Carrying a lower bound's operators from one geometry to the next: 6 electrons in 5 orbitals of glycolic acid with its C2–C3 bond stretched to 2.60 Å

Glycolic acid (C₂H₄O₃, SMILES OCC(=O)O, with its heavy atoms numbered from the left), with its C2–C3 bond stretched from 1.51 to 2.60 Å. Its heavy atoms lie in the xy plane. Bond lengths in Å: C3–O4 1.20. We keep 6 electrons in 5 atom-centred combinations of RHF/6-31G orbitals, and freeze the other 34. They are 1 = pz(C3), 2 = pz(O4), 3 = p(O4), 4 = sp(C2→C3), 5 = sp(C3→C2).

Let a_p and b_p remove an up and a down electron from orbital p, and E_pq = a_p†a_q + b_p†b_q. Then H = Σ h_pq E_pq + ½ Σ (pq|rs) (E_pq E_rs − δ_qr E_ps) is defined by these rounded integrals, with h_pq = h_qp and (pq|rs) = (qp|rs) = (rs|pq). Any others are set to zero. That can drop small repulsion integrals, apart from their mean field, which we add to h. With that and the rounding, this H is only a model of the active space. Energies are in millihartree.
h11 = −2235, h22 = −2965, h33 = −2946, h44 = −1444, h55 = −2364, h12 = −163, h34 = 22, h35 = −132, h45 = −102
(11|11) = 624, (11|22) = 364, (11|33) = 361, (11|44) = 232, (11|55) = 558, (22|22) = 806, (22|33) = 699, (22|44) = 176, (22|55) = 319, (33|33) = 747, (33|44) = 181, (33|55) = 327, (44|44) = 581, (44|55) = 295, (55|55) = 687
(12|12) = 5, (13|13) = 3, (15|15) = 70, (23|23) = 38, (35|35) = 4, (45|45) = 7
(11|12) = −3, (11|34) = −5, (11|35) = 4, (11|45) = −6, (22|12) = −7, (22|34) = 3, (22|35) = 9, (22|45) = −6, (33|12) = −5, (33|34) = 3, (33|35) = 11, (33|45) = −6, (44|34) = 8, (44|35) = −4, (44|45) = −8, (55|12) = −7, (55|34) = −3
(12|35) = 2, (13|15) = −5, (14|15) = 2, (15|23) = 3, (15|25) = −4

E₀ is the lowest energy of this finite-basis H for 6 electrons with total spin 0. ⟨H⟩ is linear in the moments γ_pq = ⟨E_pq⟩ and Γ(pq|rs) = ⟨E_pq E_rs⟩ − δ_qr γ_ps, the spin-free one- and two-electron reduced density matrices (RDMs). As H is real, we can take the state to be real, with γ_pq = γ_qp and Γ(pq|rs) = Γ(rs|pq) = Γ(qp|sr). Minimizing ⟨H⟩ over all values of the moments that meet a chosen set of necessary conditions is a semidefinite program, and gives a lower bound (the variational 2-RDM method, or bootstrap).

Our operators are the excitations E_pq, the triplet excitations M_pq = √6 b_p†a_q, the singlet pairs S_pq = b_q a_p + b_p a_q, the triplet pairs T_pq = √6 a_q a_p, the hole pairs S† and T†, and c_p = √2 a_p and c†. The square roots only clear fractions. Averaging a state over all directions of its spin leaves γ and Γ unchanged, so we always do so, for trial states too. Then γ and Γ determine the averages of our operators' products. Normal ordering gives
⟨E_pq†E_rs⟩ = δ_pr γ_qs + Γ(qp|rs)
⟨T_pq†T_rs⟩ = Γ(pr|qs) − Γ(ps|qr)
For holes, add 2δ_pq w_rs + 2δ_rs w_pq − δ_ps w_rq − δ_rq w_ps to each Γ(pq|rs), where w = δ − γ.

The N-representability conditions that we impose are:
- Sum rules, two for the number of electrons and one for the total spin: Σ γ_pp = 6, Σ_r Γ(pq|rr) = 5γ_pq and Σ_r Γ(pr|rq) = −γ_pq.
- Box bounds: 0 ≤ γ_pp ≤ 2, 0 ≤ Γ(pp|qq) ≤ 4, and any other γ is within ±1 and Γ within ±2.
- ⟨A†A⟩ ≥ 0 for each single operator A above.
- The square O†O has ⟨O†O⟩ ≥ 0 for every real combination O of the operators in a chosen basis, so that their moment matrix ⟨A†B⟩ is positive semidefinite. It has a block for each type of operator, and the constant 1 counts as type E. Complete blocks give the P (S, T), Q (S†, T†) and G (E, M) conditions.

This H is small enough to diagonalize, so we do that first. To make a trial state, we take the main kets of the exact lowest state, and optimize and round their amplitudes. This trial state, which we don't normalize, gives an upper bound. In its kets, pq creates the singlet pair a_p†b_q† + a_q†b_p†, and pp creates a_p†b_p†.
ψ = 50|22 33 45⟩ + 48|12 33 45⟩ + 45|22 33 55⟩ + 34|12 33 55⟩ − 28|22 34 55⟩ + 19|12 33 44⟩ + 19|22 33 44⟩ + 18|11 33 45⟩ − 14|12 34 55⟩ + 12|11 33 55⟩ + 12|22 35 44⟩ + 8|11 33 44⟩ + 7|12 35 44⟩ + 6|15 24 33⟩ + 4|22 44 55⟩ − 3|11 22 33⟩ − 3|11 34 55⟩ + 2|11 35 44⟩ + |12 44 55⟩
Its energy is U ≈ −9615.528, and its correlation energy, counted from the determinant of its most occupied natural orbitals, is 75. The orbitals hold 0.63, 1.37, 1.87, 0.87 and 1.26 electrons. By the gap we mean U minus the lower bound, and by a gain or loss a rise or fall of the lower bound. We also solve with complete blocks beforehand, and use that bound and E₀ to judge our progress and decide when to stop.

We start from 15 operators, and add 16 by a quick search that, after each solve, takes the candidate with the highest estimated gain per operator. That gives this basis:
Complete blocks: S†
Block E: E15, E32, E42
Block M: M41, M42, M51
Block S: S11, S44, S45
Block T†: all but T12†, T24† and T35†
The bound is then −9708.6.

At each step we look for single operators or small groups that would rule out the current minimizer, and shortlist them, mainly by cheap estimates that use ψ. We try each candidate by solving again, and keep the one that raises the bound most per operator. Those that we show or work through are picked afterwards: the winner, and a sample that favours large gains and violations. Choices are made before rounding, and ties or very near ties are broken arbitrarily. Gains, losses and computed bounds follow from the rounded gaps, so a very small gain or loss shows as zero. Moments, matrix entries, weights and other diagnostics are each rounded from unrounded values, so they can disagree in the last digits, or show as zero when small. Numbers are computed in floating point unless they are called proved. Proved bounds are rounded outwards, and the windows between them come from the printed numbers, as do percentages. By the minimizer we mean the optimal moments, taken near their analytic centre if they aren't unique.

In tables, O combines the new operators, and perhaps some already in the basis, so that its square has a negative average at the minimizer.

Steps 1 and 2, showing only what we keep:
step | gap | add | O | ⟨O†O⟩ | in ψ | gain
1 | 93.1 | E25 | E25 + 0.8 E15 + 0.6 E42 | −0.66 | 0.34 | 7.9
2 | 85.2 | S34 | S44 + 0.4 S34 − 0.4 S45 | −0.17 | 0.049 | 4.8

The dual solution is a certificate: it writes ⟨H⟩ as the bound plus nonnegative terms, such as weighted squares. A term's slack is its value in ψ, so the slacks add up to the gap and show where the bound, or ψ, falls short. In a tight certificate, an operator's square can therefore have a large weight only if the operator nearly annihilates ψ. A certificate's split into squares isn't unique, so squares that we quote in different places can come from different splits.

Step 3. The gap is 80.4. We try 30 candidates, and show 6.
Slack in each block or other part of the certificate, leaving out any that rounds to zero: single operators 1, E 5, M 3, S† 45, T† 26.
Terms with most slack, taking at most one from each block: the square of T15† + 0.65 T13† + 0.44 T25† + 0.44 T23† + … with weight 48 has 23; the square of S15† + 0.69 S23† + 0.27 S25† + 0.19 S14† + … with weight 97 has 14.
The off-diagonal moments that lower the minimizer's energy most, relative to ψ, are Γ(15|15) = −0.20 (−0.01 in ψ; coefficient 70 in ⟨H⟩, counting every term with this moment) and γ35 = 0.316 (0.294 in ψ; coefficient −264 in ⟨H⟩).
Gains from some candidates: E14 → 0.0; E24 → 0.1; E51 → 2.8; M11 and M12 → 4.6; S55 → 2.1; T35† → 0.7.
A larger group can help where its members can't. So when progress is slow, we may also add many of a block's operators at once, and repeatedly drop those that the certificate needs least. Of the groups along the way that are small enough for one step (never over 14) and keep over 15% of the gain that the pruning starts with, we take the one that gains most per operator. Blocks that are hardly violated or lack fewer than four operators are left out. A dash means that the operators added gain too little to be worth pruning, or that pruning left no such group.
block | lowest eigenvalue if complete | missing operators | gain from all | group left by pruning | its gain | per operator
E | −0.83 | 22 | 68.8 | 1, E11, E21, E44, E55 | 38.6 | 7.7
M | −1.1 | 22 | 22.6 | M11, M12 | 4.6 | 2.3
S | −0.49 | 11 | 14.3 | S15, S25, S55 | 9.3 | 3.1
T | −0.94 | 10 | 0.6 | – | – | –
We keep the constant, E11, E21, E44 and E55.

Steps 4 to 16, showing only what we keep:
step | gap | add | O | ⟨O†O⟩ | in ψ | gain
4 | 41.8 | E12 | E11 + 0.55 E55 + 0.4 E21 − 0.25 E12 − 1.5 | −0.015 | 0.062 | 4.2
5 | 37.6 | E31 | E31 + 0.5 E25 | −0.15 | 0.13 | 5.0
6 | 32.6 | S12, S35, S55 | S11 + S55 − 0.7 S12 − 0.7 S45 − 0.4 S35 | −1.9 | 0.21 | 8.5
7 | 24.11 | E53 | E55 + 0.85 E11 + 0.84 E44 + 0.6 E21 − 0.3 E53 − 3 | −0.019 | 0.023 | 3.55
8 | 20.56 | E41 | E32 + E41 − 0.9 E42 | −0.63 | 0.10 | 1.26
9 | 19.30 | E34 | E34 − 0.9 E44 − 0.7 E11 − 0.5 E55 + 0.2 E12 + 2 | −0.028 | 0.055 | 1.08
10 | 18.22 | E51 | E51 + 0.7 E41 | −0.18 | 0.057 | 1.19
11 | 17.03 | E35 | E35 − 0.9 E34 − 0.5 E21 | −0.24 | 0.10 | 1.07
12 | 15.96 | S15, S25 | S15 − 0.5 S25 | −0.10 | 0.035 | 1.71
13 | 14.25 | S22 | S11 − S12 + 0.6 S22 + 0.2 S55 | −0.055 | 0.055 | 0.56
14 | 13.69 | E22 | E22 − 0.71 E55 − 0.7 E21 − 0.6 E34 − 0.54 E11 + 0.37 E12 | −0.020 | 0.044 | 0.46
15 | 13.23 | M31 | M31 + 0.4 M51 + 0.1 M42 | −0.018 | 0.010 | 0.35
16 | 12.88 | S33 | S44 − 0.7 S45 + 0.33 S55 + 0.3 S34 − 0.24 S35 + 0.08 S33 | −0.0057 | 0.0051 | 0.30

With 23 operators added, the gap is 12.58. We stop here, and accept this gap against the 4.75 that complete blocks would leave. We try removing each operator in turn, and drop E25, M31, M41, M42, M51, T14†, T34† and T45†, which add little. The gap is then 13.33.

The sum-of-squares certificate for the conditions that we chose, rounded to rational numbers and verified in exact arithmetic, proves E₀ ≥ −9628.86. These are some of its main squares:
weight | operator | slack
180 | E11 + 0.91 E55 + 0.62 E44 − 2.32 + … | 2.1
90 | S44 − 0.57 S45 + 0.17 S55 + 0.15 S34 + … | 0.3
75 | S44† + 0.69 S45† − 0.18 S55† − 0.09 S34† + … | 0.6
60 | S15 − 0.49 S25 | 2.2
To see why S44 and S45 go together, note that S44|12 33 44⟩ = S45|12 33 45⟩. These kets have amplitudes 19 and 48 in ψ, so they cancel in S44 − 0.4 S45. Its square averages to 0.036 in ψ, against 0.30 for S44 alone.
The operator S45† + 0.8 S44† puts an electron into the bonding combination of sp(C3→C2) and sp(C2→C3), φ5 + 0.8φ4 (where φ_p is orbital p), which already holds 1.88 electrons. So its square averages to only 0.16 in ψ, against 1.2 for S45† alone.
The operator S15 − 0.7 S25 takes an electron from the antibonding combination of pz(C3) and pz(O4), φ1 − 0.7φ2, which holds only 0.06 electrons. So its square averages to only 0.063 in ψ, against 0.30 for S15 alone.

With the trial state, we have proved −9628.86 ≤ E₀ ≤ −9615.52, a window of 13.34, or 18% of ψ's correlation energy. Our earlier diagonalization gave E₀ ≈ −9616.23, so the lower bound is off by 12.63 and the upper by 0.71.

The next geometry: 6 electrons in 5 orbitals of glycolic acid. We number each geometry's orbitals to match the last as well as we can, by their names, integrals and mean-field density, and carry each operator over by those numbers. H now has these integrals:
h11 = −2399, h22 = −3052, h33 = −3047, h44 = −2046, h55 = −2660, h12 = −166, h34 = 6, h35 = −128, h45 = −496
(11|11) = 625, (11|22) = 364, (11|33) = 360, (11|44) = 373, (11|55) = 626, (22|22) = 799, (22|33) = 698, (22|44) = 241, (22|55) = 347, (33|33) = 751, (33|44) = 247, (33|55) = 355, (44|44) = 785, (44|55) = 501, (55|55) = 840
(12|12) = 6, (13|13) = 2, (14|14) = 2, (15|15) = 73, (23|23) = 38, (35|35) = 5, (45|45) = 14
(11|12) = −5, (11|35) = −6, (11|45) = 3, (22|12) = −6, (22|34) = 10, (22|35) = 4, (33|12) = −5, (33|34) = 10, (33|35) = 5, (44|12) = −6, (44|34) = 8, (44|35) = −9, (44|45) = 17, (55|12) = −9, (55|35) = −17, (55|45) = 24
(12|35) = 3, (13|15) = −5, (14|15) = 3, (15|23) = 3, (15|25) = −4, (35|45) = −2

As before, we first diagonalize H, solve with complete blocks, and make a trial state:
ψ = 100|22 33 45⟩ + 94|22 33 55⟩ + 87|12 33 45⟩ + 77|22 33 44⟩ + 74|12 33 55⟩ + 69|12 33 44⟩ + 33|11 33 45⟩ + 29|11 33 44⟩ + 28|11 33 55⟩ − 28|22 34 55⟩ + 23|22 35 44⟩ − 15|12 34 55⟩ + 13|12 35 44⟩ − 5|11 22 33⟩ + 5|15 24 33⟩ − 4|11 34 55⟩ + 4|11 35 44⟩ + 4|22 44 55⟩ + 2|12 44 55⟩
Its energy is U ≈ −10938.005, and its correlation energy, counted from the determinant of its most occupied natural orbitals, is 40. The orbitals hold 0.64, 1.36, 1.95, 0.97 and 1.07 electrons, each rounded separately.

With the same 46 operators, the bound is −10947.00 and the gap is 8.99. This is what removing some of them would lose, for the last H and for this one:
operator | loss before | loss now
E22 | 0.41 | 0.25
E34 | 0.75 | 0.30
E51 | 7.49 | 0.37
S15 | 1.66 | 0.00
S55 | 8.90 | 24.9
S11† | 7.66 | 12.21
S33† | 35.8 | 38.9
T23† | 5.98 | 4.41

If a square averages to −v at the minimizer, forcing it up to zero should raise the bound by about kv²/2, where k is its stiffness. A new operator often gains more than that, since it allows other squares too. One extra solve gives the stiffness of every square: 1/k = gᵀ(∇²Φ)⁻¹g, where g is the gradient of that average with respect to the independent moments, and Φ = −μ Σ log det is the interior-point solver's barrier, summed over the blocks and scalar inequalities, at the central path's point with μ = gap/200.

Step 1. The gap is 8.99. We try 22 candidates, and show 8.
Terms with most slack: the square of S15† + 0.87 S14† − 0.62 S24† − 0.58 S25† + … with weight 110 has 3.3; the square of S44 − 0.66 S55 − 0.2 S45 + 0.18 S35 + … with weight 134 has 1.2; the square of E11 + 0.91 E55 + 0.76 E21 − 2.12 + … with weight 136 has 1.0.
Off the diagonal, the energy is lowered most by γ35 = 0.211 (0.202 in ψ; coefficient −256 in ⟨H⟩), Γ(15|15) = −0.019 (−0.010 in ψ; coefficient 73 in ⟨H⟩) and Γ(22|34) = −0.335 (−0.317 in ψ; coefficient 20 in ⟨H⟩).
add | lowest eigenvector of the enlarged matrix | eigenvalue −v | eigenvector's square in ψ | k | kv²/2 | gain
E14 | 0.9 E32 + 0.3 E15 − 0.3 E14 + 0.2 E51 + … | −0.011 | 0.011 | 0.15 | <0.01 | 0.00
E25 | 0.6 E25 − 0.6 E31 + 0.4 E15 + 0.4 E32 + … | −0.051 | 0.014 | 190 | 0.25 | 0.33
E52 | 0.6 E41 − 0.6 E52 − 0.5 E42 + 0.2 E51 + … | −0.37 | 0.054 | 0.10 | 0.01 | 0.06
M11, M22 | 0.7 M11 + 0.7 M22 | −0.024 | 0.0033 | 1500 | 0.43 | 0.65
M44, M54 | 0.8 M54 + 0.6 M44 | −0.021 | 0.0053 | 7400 | 1.6 | 1.55
T14† | 0.7 T23† − 0.5 T14† − 0.4 T15† + 0.3 T25† + … | −0.014 | 0.015 | 200 | 0.02 | 0.04
T14†, T24† | 0.6 T24† + 0.5 T15† + 0.5 T14† + 0.3 T25† + … | −0.74 | 0.084 | 0.028 | 0.01 | 0.14
T24† | 0.7 T25† + 0.5 T24† + 0.4 T15† + 0.3 T13† + … | −0.38 | 0.15 | 0.055 | <0.01 | 0.00
We keep M44 and M54. The operator M44 + 1.1 M54 puts an electron into the bonding combination of sp(C2→C3) and sp(C3→C2), φ4 + 1.1φ5, which already holds 1.98 electrons. So its square averages to only 0.030 in ψ, against 1.7 for M44 alone. The new certificate has M44 in the square of M54 + 0.78 M44, with weight 83.

Step 2. The gap is 7.44. We try 29 candidates, and show 8.
Slack by part: single operators 0.3, E 1.9, M 0.4, S 1.0, S† 3.8.
add | eigenvector | −v | in ψ | k | kv²/2 | gain
E23 | 0.7 E51 + 0.5 E32 + 0.4 E41 + 0.06 E23 + … | −0.0021 | 0.0059 | 12 | <0.01 | 0.04
E25 | 0.6 E25 − 0.5 E31 + 0.4 E15 + 0.4 E32 + … | −0.066 | 0.014 | 140 | 0.30 | 0.34
E54 | 0.6 E21 + 0.6 E54 − 0.4 E22 − 0.4 E55 + … | −0.37 | 0.051 | 0.083 | 0.01 | 0.06
M11 | 0.8 M54 + 0.6 M44 + 0.04 M11 | −0.0032 | 0.0033 | 37000 | 0.19 | 0.42
M12 | 0.8 M54 + 0.6 M44 + 0.05 M12 | −0.0067 | 0.0054 | 8000 | 0.18 | 0.71
M21 | 0.7 M54 + 0.6 M21 + 0.4 M44 | −0.36 | 0.13 | 0.059 | <0.01 | 0.00
T14† | 0.7 T14† − 0.6 T25† + 0.4 T15† − 0.2 T23† + … | −0.027 | 0.030 | 89 | 0.03 | 0.07
T24† | 0.7 T25† + 0.5 T24† + 0.4 T15† + 0.3 T13† + … | −0.39 | 0.14 | 0.048 | <0.01 | 0.01
We keep M12, which moves an electron from pz(O4) to pz(C3) and flips its spin.

Step 3. The gap is 6.73. We try 27 candidates, and show 8.
Terms with most slack: the square of E11 + 0.95 E55 + 0.77 E21 − 2.06 + … with weight 130 has 1.4; the square of S15† + 0.77 S14† − 0.58 S24† − 0.42 S25† + … with weight 47 has 1.1; the square of S44 − 0.64 S55 + 0.23 S34 − 0.22 S45 + … with weight 83 has 0.7.
(a) The minimizer has Γ(12|45) = 0.96 (0.88 in ψ; coefficient 0 in ⟨H⟩) and Γ(15|42) = −0.447 (−0.418 in ψ; coefficient 0 in ⟨H⟩). For A = T14†, B = T25† and C = T15†,
⟨A†A⟩ = 6 − 3γ11 − 3γ44 + Γ(11|44) − Γ(14|41) = 2.12
⟨A†B⟩ = Γ(12|45) − Γ(15|42) = 1.406, ⟨B†B⟩ = 6 − 3γ22 − 3γ55 + Γ(22|55) − Γ(25|52) = 0.95
⟨A†C⟩ = −3γ45 + Γ(11|45) − Γ(14|51) = −1.929, ⟨B†C⟩ = −3γ12 + Γ(12|55) − Γ(15|52) = −1.15, ⟨C†C⟩ = 6 − 3γ11 − 3γ55 + Γ(11|55) − Γ(15|51) = 1.83
So O = A − 0.8B + 0.6C has ⟨O†O⟩ = −0.074, against 0.088 in ψ.
Adding T14† would give the enlarged matrix the lowest eigenvalue −0.051, whose eigenvector's square has stiffness 230, which suggests a gain of 0.30. It gains 0.31.
(b) The minimizer has Γ(13|25) = 0.076 (0.00 in ψ; coefficient 0 in ⟨H⟩), Γ(15|52) = −0.515 (−0.480 in ψ; coefficient −8 in ⟨H⟩), γ11 = 0.65, γ55 = 1.069, Γ(13|15) = 0.00, Γ(13|31) = −0.63, Γ(15|51) = −0.36 and Γ(25|52) = −0.73. For O = E25 − 0.9 E31 + 0.7 E15,
⟨O†O⟩ = [γ55 + Γ(25|52)] + 0.81[γ11 + Γ(13|31)] + 0.49[γ55 + Γ(15|51)] − 1.8Γ(13|25) + 1.4Γ(15|52) − 1.26Γ(13|15) = 0.339 + 0.016 + 0.347 − 0.137 − 0.721 + 0.000 = −0.156, against 0.045 in ψ.
Adding E25 would give eigenvalue −0.082 and stiffness 150, so we expect 0.50. It gains 0.49.
Gains from other candidates: E14 → 0.01; E24 → 0.16; M21 → 0.00; M22 → 0.46; M45 → 0.00; T24† → 0.12.
We keep E25, which moves an electron from sp(C3→C2) to pz(O4). The operator E25 + 0.7 E15 puts an electron into the bonding combination of pz(O4) and pz(C3), φ2 + 0.7φ1, which already holds 1.95 electrons. So its square averages to only 0.037 in ψ, against 0.36 for E25 alone. The new certificate has E25 in the square of E25 + 0.71 E15 + 0.43 E32 + 0.36 E51 + …, with weight 11.

Steps 4 to 7, showing only what we keep:
step | gap | add | O | ⟨O†O⟩ | in ψ | gain
4 | 6.24 | M34 | M34 − 0.9 M54 − 0.85 M44 | −0.015 | 0.0084 | 0.28
5 | 5.96 | T14† | T14† − 0.7 T25† + 0.6 T15† | −0.060 | 0.068 | 0.29
6 | 5.67 | M22 | M54 + 0.8 M44 + 0.7 M22 + 0.6 M12 | −0.031 | 0.0094 | 0.29
7 | 5.38 | M11 | M11 + M22 + 0.9 M54 + 0.7 M44 | −0.021 | 0.0065 | 0.37

With 8 operators added, the gap is 5.01. We stop here, and accept this gap against the 1.848 that complete blocks would leave. We try removing each operator in turn, and drop E31, S15, S22, S25 and S33, which add little. The gap is then 5.19.

The sum-of-squares certificate for the conditions that we chose, rounded to rational numbers and verified in exact arithmetic, proves E₀ ≥ −10943.20. These are some of its main squares:
weight | operator | slack
219 | S44† + 0.87 S45† − 0.08 S34† + 0.03 S11† + … | 0.5
142 | E11 + 0.9 E55 + 0.75 E21 − 2.21 + … | 1.1
131 | M54 + 0.82 M44 + 0.29 M22 + 0.24 M11 + … | 0.3
34 | S45 − 0.68 S44 − 0.53 S55 − 0.21 S11 + … | 0.1
The operator S44† + 1.1 S45† puts an electron into the bonding combination of sp(C2→C3) and sp(C3→C2), φ4 + 1.1φ5, which already holds 1.98 electrons. So its square averages to only 0.047 in ψ, against 0.90 for S44† alone.

With the trial state, we have proved −10943.20 ≤ E₀ ≤ −10938.00, a window of 5.20, or 13% of ψ's correlation energy. Our earlier diagonalization gave E₀ ≈ −10938.23, so the lower bound is off by 4.97 and the upper by 0.23.

Here is a summary, with the gap that each H has if we give it the final basis, or complete blocks:
C2–C3 in Å | gap at first | added | dropped | kept | gap then | with the final basis | with complete blocks
2.6 | 93.1 | 23 | 8 | 46 | 13.33 | 13.44 | 4.75
1.51 | 8.99 | 8 | 5 | 49 | 5.19 | 5.19 | 1.848